Temple's inequality by Wick ordering in three dimensions

(a) A particle in three dimensions has H = −∇² + V with V = x⁴/2 + 2y²z² + 2z⁴ + 4x² − xy/2 + y² + z² (ħ²/2m = 1). E₀ is its lowest energy. Enclose E₀ from the mean and variance of H in a Gaussian.
(b) As in (a), with V = x⁴/2 + 2y²z² + 2z⁴ + 4x² − xy/2 + y² + 4z².

Bounds are rounded outwards (lower ones down, upper ones up), and energy variances are rounded up. Gaps and percentages come from the rounded numbers as printed.

(a) The ground state is unchanged by every reversal of coordinates that keeps V; let E₁ be the next such level. With V₀ = 4x² + 81y²/100 + 64z²/25,
  V − V₀ = (1/2)(x² − 1/2)² + 2(z² − 39/100)² + 2y²z² + (1/2)(x − y/2)² + 13y²/200 − 1073/2500
V₀'s first such excited state is the one that grows as y² times its Gaussian, at 2 + 9/10 + 8/5 + 9/5 + 9/5 = 81/10, so E₁ ≥ 81/10 − 1073/2500 > 38/5 = ρ. If E₁ ≥ ρ, then (H − E₀)(H − ρ) ≥ 0, so a state of mean energy η < ρ and variance σ² gives Temple's bounds η − σ²/(ρ − η) ≤ E₀ ≤ η.

If a Gaussian φ² gives x the variance α, the Wick powers :x²: = x² − α, :x³: = x³ − 3αx and :x⁴: = x⁴ − 6αx² + 3α² are orthogonal, with ⟨(:xⁿ:)²⟩ = n!αⁿ. Mixed powers are their products. In them, the constant term of Hφ/φ is η and the rest gives σ².

Take φ = e^(−x² − y²/2 − z²), with variances (1/4, 1/2, 1/4). Then
  Hφ/φ = x⁴/2 + 2y²z² + 2z⁴ − xy/2 − 3z² + 5
    = (1/2):x⁴: + 2:y²z²: + 2:z⁴: + (3/4):x²: − (1/2):xy: + (1/2):y²: + :z²: + 159/32
  σ² = (1/2)²(3/32) + 2²(1/16) + 2²(3/32) + (3/4)²(1/8) + (1/2)²(1/8) + (1/2)²(1/2) + (1/8) ≤ 1
with 38% of that from :z⁴:. So η = 159/32 and E₀ ≥ 159/32 − 1/(38/5 − 159/32) = 61819/13472 > 4.588.

Take φ = e^(−9x²/8 − 5y²/8 − 9z²/8), with variances (2/9, 2/5, 2/9). Then
  Hφ/φ = x⁴/2 + 2y²z² + 2z⁴ − 17x²/16 − xy/2 − 9y²/16 − 65z²/16 + 23/4
    = (1/2):x⁴: + 2:y²z²: + 2:z⁴: − (19/48):x²: − (1/2):xy: − (17/144):y²: − (143/240):z²: + 5329/1080
  σ² = (1/2)²(128/2187) + 2²(64/2025) + 2²(128/2187) + (19/48)²(8/81) + (1/2)²(4/45) + (17/144)²(8/25) + (143/240)²(8/81) ≤ 0.453
with 52% of that from :z⁴:. So η = 5329/1080 and E₀ ≥ 5329/1080 − 0.453/(38/5 − 5329/1080) > 4.764.

So 4.764 ≤ E₀ ≤ 4.935, a gap of 3.5% of the zero-point energy. Numerically (uncertified) E₀ ≈ 4.9030. On the same scale the lower bounds 4.588 and 4.764 miss it by 6.4% and 2.8%, and the upper bounds 4.969 and 4.935 by 1.3% and 0.65%.

(b) With V₀ = 4x² + 49y²/64 + 81z²/16,
  V − V₀ = (1/2)(x² − 1/2)² + 2(z² − 17/64)² + 2y²z² + (1/2)(x − y/2)² + 7y²/64 − 545/2048
V₀'s first such excited state is the one that grows as y² times its Gaussian, at 2 + 7/8 + 9/4 + 7/4 + 7/4 = 69/8, so E₁ ≥ 69/8 − 545/2048 > 83/10 = ρ.

Take φ = e^(−x² − y²/2 − 3z²/2), with variances (1/4, 1/2, 1/6). Then
  Hφ/φ = x⁴/2 + 2y²z² + 2z⁴ − xy/2 − 5z² + 6
    = (1/2):x⁴: + 2:y²z²: + 2:z⁴: + (3/4):x²: − (1/2):xy: + (1/3):y²: − 2:z²: + 179/32
  σ² = (1/2)²(3/32) + 2²(1/36) + 2²(1/54) + (3/4)²(1/8) + (1/2)²(1/8) + (1/3)²(1/2) + 2²(1/18) ≤ 0.588
with 38% of that from :z²:. So η = 179/32 and E₀ ≥ 179/32 − 0.588/(83/10 − 179/32) > 5.376.

Take φ = e^(−9x²/8 − 5y²/8 − 11z²/8), with variances (2/9, 2/5, 2/11). Then
  Hφ/φ = x⁴/2 + 2y²z² + 2z⁴ − 17x²/16 − xy/2 − 9y²/16 − 57z²/16 + 25/4
    = (1/2):x⁴: + 2:y²z²: + 2:z⁴: − (19/48):x²: − (1/2):xy: − (35/176):y²: − (511/880):z²: + 145291/26136
  σ² = (1/2)²(128/2187) + 2²(64/3025) + 2²(384/14641) + (19/48)²(8/81) + (1/2)²(4/45) + (35/176)²(8/25) + (511/880)²(8/121) ≤ 0.277
with 38% of that from :z⁴:. So η = 145291/26136 and E₀ ≥ 145291/26136 − 0.277/(83/10 − 145291/26136) > 5.457.

So 5.457 ≤ E₀ ≤ 5.560, a gap of 1.9% of the zero-point energy. Numerically (uncertified) E₀ ≈ 5.5383. On the same scale the lower bounds 5.376 and 5.457 miss it by 2.9% and 1.5%, and the upper bounds 5.594 and 5.560 by 1.0% and 0.39%.